Deep tunnelling of CD₃ in propionyl chloride

The CD₃ group of propionyl chloride (SMILES CCC(=O)Cl), with the dihedral O–C–C–C near 0°, turns about its C–C bond. In cm⁻¹, on 2π-periodic functions,

H = −2.92 d²/dφ² + V, V = 922(1 − cos 3φ)/2 + 12(1 − cos 6φ)/2.

V was fitted to MP2/def2-TZVP energies along a relaxed scan, and F = 2.92 comes from the reduced moment of inertia; the rounded numbers define H.

The ground state, of energy E₀, has period 2π/3. The lowest level whose state gains a phase exp(2πi/3) over that angle lies higher by δ. Bound δ without subtracting two energies. All claims are about this model, not about experiment.

Bounds on E₀, δ and the integrals M and R are rounded outwards (lower ones down, upper ones up), but the tabulated q± and ψ± to the nearest. Ratios, percentages and bounds on δ come from the printed numbers.

Put θ = 3φ, let ψ be the ground state, and write M = ∫ψ² dθ and R = ∫ψ⁻² dθ over one period. Write the other state as fψ, with f(θ + 2π) = exp(2πi/3)f(θ). Then δ = min 26.28∫ψ²|f′|²/∫ψ²|f|². Over any period f changes by √3|f|, so by Cauchy–Schwarz 3|f|² ≤ R∫ψ²|f′|², and δ ≥ 78.84/(MR). Since 4·12 < 922, V rises all the way from θ = 0 to π, and ψ falls. Now try f = 1 + (exp(2πi/3) − 1)t, with t(θ) = R⁻¹∫₀^θ ψ⁻². It has |f|² = 1 − 3t(1 − t), and ψ²t ≤ θ/R up to π, so ∫ψ²|f|² ≥ M − 3π²/R and δ ≤ 78.84/(MR − 3π²).

A rough E₀ is enough. With c = cos θ, exp(2.9c) has local energy 251.9852 − 384.788c + 209.0148c² ≥ 74.8, which is Barta's lower bound. The state cos^12(θ/2) has ⟨c⟩ = 12/13 and energy 26.28·12²/92 + 922/26 + 12·25/(13·14) ≈ 41.13 + 35.46 + 1.65. So 74.8 ≤ E₀ ≤ 78.3.

Start at the barrier top with ψ = 1, ψ′ = 0, and follow ψ″ = qψ, q = (V − E₀)/26.28, into the well. By Sturm's comparison a larger q makes ψ larger. On 8 steps of 22.5°, use q₊ = (max V − 74.8)/26.28 or q₋ = (min V − 78.3)/26.28, with values of ψ± at each step's end:

θ | V | q₋ | q₊ | ψ₋ | ψ₊
180° to 157.5° | 922.0 to 888.7 | 30.84 | 32.24 | 4.48 | 4.70
157.5° to 135° | 888.7 to 793.0 | 27.19 | 30.97 | 35.4 | 41.8
135° to 112.5° | 793.0 to 647.7 | 21.67 | 27.33 | 233 | 336
112.5° to 90° | 647.7 to 473.0 | 15.02 | 21.80 | 1170 | 2220
90° to 67.5° | 473.0 to 294.8 | 8.239 | 15.15 | 4200 | 11200
67.5° to 45° | 294.8 to 141.0 | 2.387 | 8.372 | 10200 | 40600
45° to 22.5° | 141.0 to 36.8 | −1.577 | 2.520 | 16200 | 99600
22.5° to 0° | 36.8 to 0.0 | −2.979 | −1.444 | held | 160000

The first entries are cosh(5.553π/8) and cosh(5.678π/8). ψ₋ is held constant from the step on which it would turn down, since the true ψ keeps rising. Integrating exactly, M ≤ 2∫ψ₊² ≤ 1.84×10¹⁰ and R ≤ 2∫ψ₋⁻² ≤ 0.3605, which already proves δ ≥ 1.18×10⁻⁸ cm⁻¹. The table refines the steps, and its starred rows use 77.916 ≤ E₀ ≤ 77.917, from 13 plane waves and a Schur complement.

steps | M | R | δ | upper/lower | time
8 | [3.95×10⁸, 1.84×10¹⁰] | [0.3523, 0.3605] | [1.18×10⁻⁸, 5.67×10⁻⁷] | 48 | <1 ms
20 | [1.33×10⁹, 6.52×10⁹] | [0.3525, 0.3550] | [3.40×10⁻⁸, 1.69×10⁻⁷] | 5.0 | 3 ms
100 | [2.45×10⁹, 3.66×10⁹] | [0.35285, 0.35385] | [6.08×10⁻⁸, 9.12×10⁻⁸] | 1.50 | 10 ms
500 | [2.76×10⁹, 3.25×10⁹] | [0.35293, 0.35373] | [6.85×10⁻⁸, 8.10×10⁻⁸] | 1.18 | 30 ms
2500 | [2.83×10⁹, 3.18×10⁹] | [0.35295, 0.35371] | [7.00×10⁻⁸, 7.90×10⁻⁸] | 1.13 | 200 ms
2500* | [2.865×10⁹, 2.900×10⁹] | [0.353615, 0.353626] | [7.687×10⁻⁸, 7.783×10⁻⁸] | 1.012 | 200 ms
20000* | [2.8802×10⁹, 2.8847×10⁹] | [0.3536198, 0.3536214] | [7.728×10⁻⁸, 7.741×10⁻⁸] | 1.0017 | 1.4 s

At 2500 steps the rough E₀ accounts for 90% of ln(upper/lower). In the end E₀ is known to 0.001 cm⁻¹ and δ to 1.3×10⁻¹⁰, or 0.17% of itself; subtraction would need both levels to 12 digits (uncertified, it gives 7.7347×10⁻⁸). Half a tunnelling period of the CD₃ group in propionyl chloride is about 0.00022 s. Mathieu's deep-well formula 157.68·√(2/π)·s^(3/4)·exp(−4√s), with s = 922/26.28 ≈ 35.0837 and the term 12(1 − cos 6φ)/2 ignored, gives 9.31×10⁻⁸, or 1.20 times the lower bound.

Gaps and ratios use the printed bounds unless stated. Intermediate decimals and uncertified values are each rounded from full precision. The final bounds are the row with 20000 steps, and the worked staircase is the first row.